Finite-size gap criteria for a qutrit chain with a matrix-product ground state

On an infinite chain with the states |0⟩, |1⟩, |2⟩, Ω has amplitudes ⋯A(s₁)A(s₂)⋯, where
A(0) = [[1,−1], [0,1]]
A(1) = [[1,1], [0,1]]
A(2) = [[0,1], [1,1]]
In H = Σhᵢ, each h projects 2 adjacent sites on the kernel of their density matrix in Ω. Bound the bulk gap Δ.

All bounds are rounded outwards (lower ones down, upper ones up). The percentage width comes from the printed bounds.

The entries of A(s₁)A(s₂) give the 2-site states that occur in Ω:
(1,1): |00⟩ + |01⟩ − |02⟩ + |10⟩ + |11⟩ + |12⟩ + |22⟩
(1,2): −2|00⟩ + 2|11⟩ + 2|12⟩ + |20⟩ + |21⟩ + |22⟩
(2,1): |02⟩ + |12⟩ + |20⟩ + |21⟩ + |22⟩
(2,2): |00⟩ + |01⟩ + |02⟩ + |10⟩ + |11⟩ + |12⟩ + 2|21⟩ + 2|22⟩
They span 4 of 9 dimensions. Products of length 2 span all 2×2 matrices and 3 sites have exactly 4 zero-energy states. So on any longer stretch those differ only by their end indices, and Ω is the infinite chain's only one. The range of h is the orthogonal complement, spanned by these orthogonal vectors (squared norms in brackets):
φ₁ = |01⟩ − |10⟩ (2)
φ₂ = |00⟩ − |01⟩ − |10⟩ + |11⟩ (4)
φ₃ = |02⟩ + |12⟩ − |20⟩ − |21⟩ (4)
φ₄ = |01⟩ + 2|02⟩ + |10⟩ + 2|11⟩ − 2|12⟩ + 2|20⟩ − 2|21⟩ (22)
φ₅ = 11|00⟩ + 9|01⟩ + 7|02⟩ + 9|10⟩ + 7|11⟩ + 15|12⟩ + 7|20⟩ + 15|21⟩ − 44|22⟩ (2816)

H² is H plus anticommutators, and only those of overlapping terms can be negative. Projectors obey {h₁,h₂} ≥ −c(h₁ + h₂), where c² is the largest eigenvalue x < 1 of h₁h₂. Its distinct blocks with such an x above 0:
On the 27 states connected to |000⟩ h₁ and h₂ have ranks 15 and 15; x = 0.468
So c ≤ 0.685: H² ≥ (1 − 2c)H has coefficient −0.37 and fails.

Finite-size criteria. Let εₘ be the least nonzero level of m consecutive terms. Here ε₅ ≥ 0.0616, so for weights wⱼ the translates of (Σwⱼhⱼ)² sum to at least ε₅(Σwⱼ)²H/5, by Cauchy–Schwarz. That sum counts the products of terms n apart with weight qₙ = Σwⱼwⱼ₊ₙ. Compared with q₁H², it lacks only products of commuting terms, which are ≥ 0, and h² = h bounds its excess.
Knabe's flat weights: w = (1, 1, 1, 1, 1), q = (5, 4, 3, 2, 1), so 4H² + H ≥ (5²/5)·0.0616H, which is empty unless ε₅ > 1/5.
Gosset and Mozgunov's j(m + 1 − j): w = (5, 8, 9, 8, 5), q = (259, 224, 154, 80, 25), so 224H² + 35H ≥ (35²/5)·0.0616H, which is empty unless ε₅ > 1/7.

The transfer map E(X) = ΣA(s)XA(s)ᵀ is [[2,0,0,3], [0,2,1,1], [0,1,2,1], [1,1,1,3]] on X₁₁,X₁₂,X₂₁,X₂₂. From (x − 1)(x − 5)(x² − 3x + 1) = 0 its top eigenvalue is λ = 5, with left eigenvector L = [[2,3], [3,6]] and right R = [[2,1], [1,2]]. The next in modulus is 2.62, so the correlation length is 1.55.

Upper bound. Superpose, with phases zˣ = e^(ikx), the states in which site x has B in place of A, where B(0) = e₁₁ − 4e₁₂, B(1) = −2e₁₂ − e₂₁, B(2) = −e₁₁ − 3e₂₂ in matrix units eᵢⱼ. A term of H feels only the copies with B under it, and each φ contributes:
φ | N = ⟨φ|BA + zAB⟩ | tr(N†LNR)/‖φ‖²
φ₁ | e₁₁ + (−1+2z)e₁₂ + (1−z)e₂₁ − e₂₂ | 22 − 19 cos k
φ₂ | −2ze₁₁ − 2e₁₂ − 2e₂₂ | 32 + 10 cos k
φ₃ | (−4−z)e₁₁ − 5e₁₂ + 5e₂₂ | 32 + (11/2) cos k
φ₄ | (−3+2z)e₁₁ + (−7+2z)e₁₂ + (−3+z)e₂₁ + (1−4z)e₂₂ | 314/11 + (3/11) cos k
φ₅ | (−60−15z)e₁₁ + (−129−4z)e₁₂ + (116+20z)e₂₁ + (53+8z)e₂₂ | 13745/352 + (16809/1408) cos k
The sum 4915/32 + (1115/128) cos k, over λ²tr(LR) = 550, is the energy per site: 831/2816 at k = 0. Less their component −133/110 along Ω, copies 0,1,2,3 sites apart overlap by 0.556, 0.274, 0.119, 0.0572, and the Fourier sum of all overlaps is the squared norm per site, 1.578. So Δ ≤ 0.188. The single mode Σₓe^(ikx)(Oₓ − ⟨O⟩)Ω with O = |1⟩⟨0| and k = 0 gives 0.710. Optimizing B on 1, 2, 3, 4, 5 sites (8, 24, 72, 216, 648 parameters, 1 s) gives Δ ≤ 0.148, 0.141, 0.136, 0.133, 0.130 at k = 0.

The lower bounds from each length follow, but no length makes a finite-size criterion positive. A semidefinite program also finds a γ for which H² − γH splits into positive m-term pieces and positive distant products, so Δ ≥ γ.
m | largest matrix | εₘ ≥ | unknowns in the program | γ | seconds
2 | 27 | 0.3156 | 15 | fails (≈ −0.21) | <0.01
3 | 81 | 0.1595 | 276 | fails (≈ −0.028) | 0.07
4 | 243 | 0.0917 | 3003 | 0.00364 | 7
5 | 729 | 0.0616 | – | not run | 0.4

So 0.00364 ≤ Δ ≤ 0.130, a width of 97% of the upper bound.